Pairing of 23 active spin-½ atoms in shells of a 2:1 prolate trap: quasi-spin bounds

Above two frozen levels, the model keeps five levels at ε = 0, 1, 2, 3, 4 (in model units), with room for 3, 3, 6, 6, 10 time-reversed pairs. Of the 23 spin-½ atoms, one in level 3 stays unpaired (seniority 1), and its fixed energy 2 is left out. With p_j pairs in level j, and S₊ = Σ S_j₊ creating a pair in any state,
H = 2 p₂ + 4 p₃ + 6 p₄ + 8 p₅ − G S₊S₋, G = 0.25.
Bound the lowest energy E in this sector.

Bounds are rounded outwards (lower ones down, upper ones up), and the terms that go into them to the safe side. Gaps come from the printed numbers, unless stated otherwise.

Blocking leaves Ω = 3, 3, 5, 6, 10 places for 11 pairs. The levels are quasi-spins 3/2, 3/2, 5/2, 3, 5, with S_j₊S_j₋ = p_j(Ω_j − p_j + 1). The Fermi sea p = (3, 3, 5, 0, 0) gives E ≤ 26 − 0.25·(3·1 + 3·1 + 5·1) = 23.25. The total quasi-spin is ≤ 27/2, so its Casimir gives S₊S₋ ≤ 11·17 = 187 and E ≥ 26 − 0.25·187 = −20.75. The state φ that attains 187 fills each level to 11/27, and has energy (11/27)·142 − 46.75 ≤ 11.11.

Pair vibrations (RPA). Close the lowest three levels, with eleven pairs and energy 26. Let b = S_j₋/√Ω_j above and S_j₊/√Ω_j below. Then b†b is at most the number of excitations and [b, b†] ≤ 1, so Bogoliubov's sum of squares for true bosons, if stable, still bounds H from below. Give the bosons the coupling 0.062, and bound the other 0.188 of G by the Casimir. The modes solve
3/z + 3/(z − 2) + 5/(z − 4) + 6/(6 − z) + 10/(8 − z) = 1/0.062.
At z = 4.784 the left side is at most 0.628 + 1.078 + 6.378 + 4.935 + 3.110 < 1/0.062, so this chemical potential is stable, and the roots below that are ≤ 0.179, 2.211 and 4.784. Their shifts from the closed levels give the zero-point energy, so E ≥ 26 − (0.179 − 0) − (2.211 − 2) − (4.784 − 4) − 0.188·187 ≥ −10.33.

Cauchy–Schwarz. Here the hole ordering S₊S₋ = S₋S₊ − 5 does better. With weights w = 0.11, 0.11, 0.2, 0.23, 0.35 of sum 1, S₋S₊ ≤ Σ S_j₋S_j₊/w_j, so H ≥ Σ f_j(p_j) + 1.25 with convex f_j:
f₁ = −(0.25/0.11)(p + 1)(3 − p), increments −2.27, 2.27, 6.82
f₂ = 2 p − (0.25/0.11)(p + 1)(3 − p), increments −0.27, 4.27, 8.82
f₃ = 4 p − (0.25/0.2)(p + 1)(5 − p), increments 0.25, 2.75, 5.25, 7.75, 10.25
f₄ = 6 p − (0.25/0.23)(p + 1)(6 − p), increments 1.65, 3.83, 6.00, 8.17, 10.35, 12.52
f₅ = 8 p − (0.25/0.35)(p + 1)(10 − p), increments 2.29, 3.71, 5.14, 6.57, …, 15.14
The 11 smallest increments end at 5.14 (next: 5.25) and give p = (2, 2, 2, 2, 3), so E ≥ −6.819 − 2.819 − 3.25 − 1.044 + 4 + 1.25 ≥ −8.69.

Two-level pieces. Write H as a sum of four pieces, each with one step of the spectrum and a share of G, so that E is at least the sum of their minima. With q pairs above level k, a piece is tridiagonal in q, for two quasi-spins that Perron–Frobenius makes maximal.
k | piece | quasi-spins | q | lowest ≥
1 | 2 q − 0.0275 S₊S₋ | 3/2, 12 | 8 to 11 | 11.997
2 | 2 q − 0.0675 S₊S₋ | 3, 21/2 | 5 to 11 | 1.887
3 | 2 q − 0.0825 S₊S₋ | 11/2, 8 | 0 to 11 | −5.401
4 | 2 q − 0.0725 S₊S₋ | 17/2, 5 | 0 to 10 | −8.344
Piece 1 has diagonal (12.1775, 13.93, 15.7925, 17.765) and off-diagonal −0.0275·(√432, √600, √462). Shifted by −11.997, its pivots are 0.181, 0.123, 0.107, 2.5 > 0.
Piece 2 has diagonal (3.8575, 4.845, 6.1025, 7.63, 9.4275, 11.495, 13.8325) and off-diagonal −0.0675·(24, √1050, √1344, √1404, √1200, √726). Shifted by −1.887, its pivots are 1.97, 1.63, 1.27, 0.935, 0.697, 1.76, 10 > 0.
Summing all four, E ≥ 0.13.

Barta. No off-diagonal element of H is positive, so E is at least the least local energy Hψ/ψ of any ψ > 0. With the amplitude Π x_j^p_j on each placement of the 11 pairs, Hψ/ψ = Σ 2ε_j p_j − G[11 + (Σ p_j/x_j)(Σ (Ω_j − p_j) x_j)]. For x = 1, 0.886, 0.659, 0.453, 0.368, the five lowest of the 555 fillings p and the highest are
(0, 0, 0, 1, 10): 86 − 0.25·(11 + 29.382·11.218) ≥ 0.84
(0, 0, 0, 6, 5): 76 − 0.25·(11 + 26.832·10.793) ≥ 0.85
(3, 2, 0, 6, 0): 40 − 0.25·(11 + 18.503·7.861) ≥ 0.88
(0, 0, 0, 2, 9): 84 − 0.25·(11 + 28.872·11.133) ≥ 0.89
(0, 0, 0, 5, 6): 78 − 0.25·(11 + 27.342·10.878) ≥ 0.89
(0, 3, 4, 0, 4): 54 − 0.25·(11 + 20.326·8.585) ≥ 7.62
So E ≥ 0.84.

The projected BCS state (S₁₊ + 0.75 S₂₊ + 0.54 S₃₊ + 0.39 S₄₊ + 0.29 S₅₊)¹¹|blocked⟩/11! has a squared norm of about 2.39, the t¹¹ coefficient of (1 + t)³ (1 + 0.5625 t)³ (1 + 0.2916 t)⁵ (1 + 0.1521 t)⁶ (1 + 0.0841 t)¹⁰. It has ⟨p⟩ ≈ 2.35, 1.99, 2.50, 2.01, 2.15 and, from unrounded values, Σ 2ε_j⟨p_j⟩ ≤ 43.229 and ⟨S₊S₋⟩ ≥ 158.2641, so E ≤ 43.229 − 0.25·158.2641 ≤ 3.663. Barta's least and greatest local energies Hψ/ψ for a converged ψ > 0 (555 components, 30 ms) give 3.652 ≤ E ≤ 3.653, with ⟨p⟩ ≈ 2.34, 1.99, 2.50, 2.01, 2.17. That upper bound is a gain of 19.597 on the sea, of which this projected state misses 0.051%.

The column G = 0.25 gives the gap from each lower bound above to 3.653, as a share of that gain. The other two use their own gains, and retuned, unrounded bounds.
method | G = 0.0625 | G = 0.25 | G = 1 | time
Casimir | 3217% | 125% | 21% | <1 ms
bosons | 60% | 71% | 13% | 0.1 s
Cauchy–Schwarz | 515% | 63% | 29% | 60 ms
two-level pieces | 414% | 18% | 0.72% | 50 ms
Barta | 407% | 14% | 0.63% | 50 ms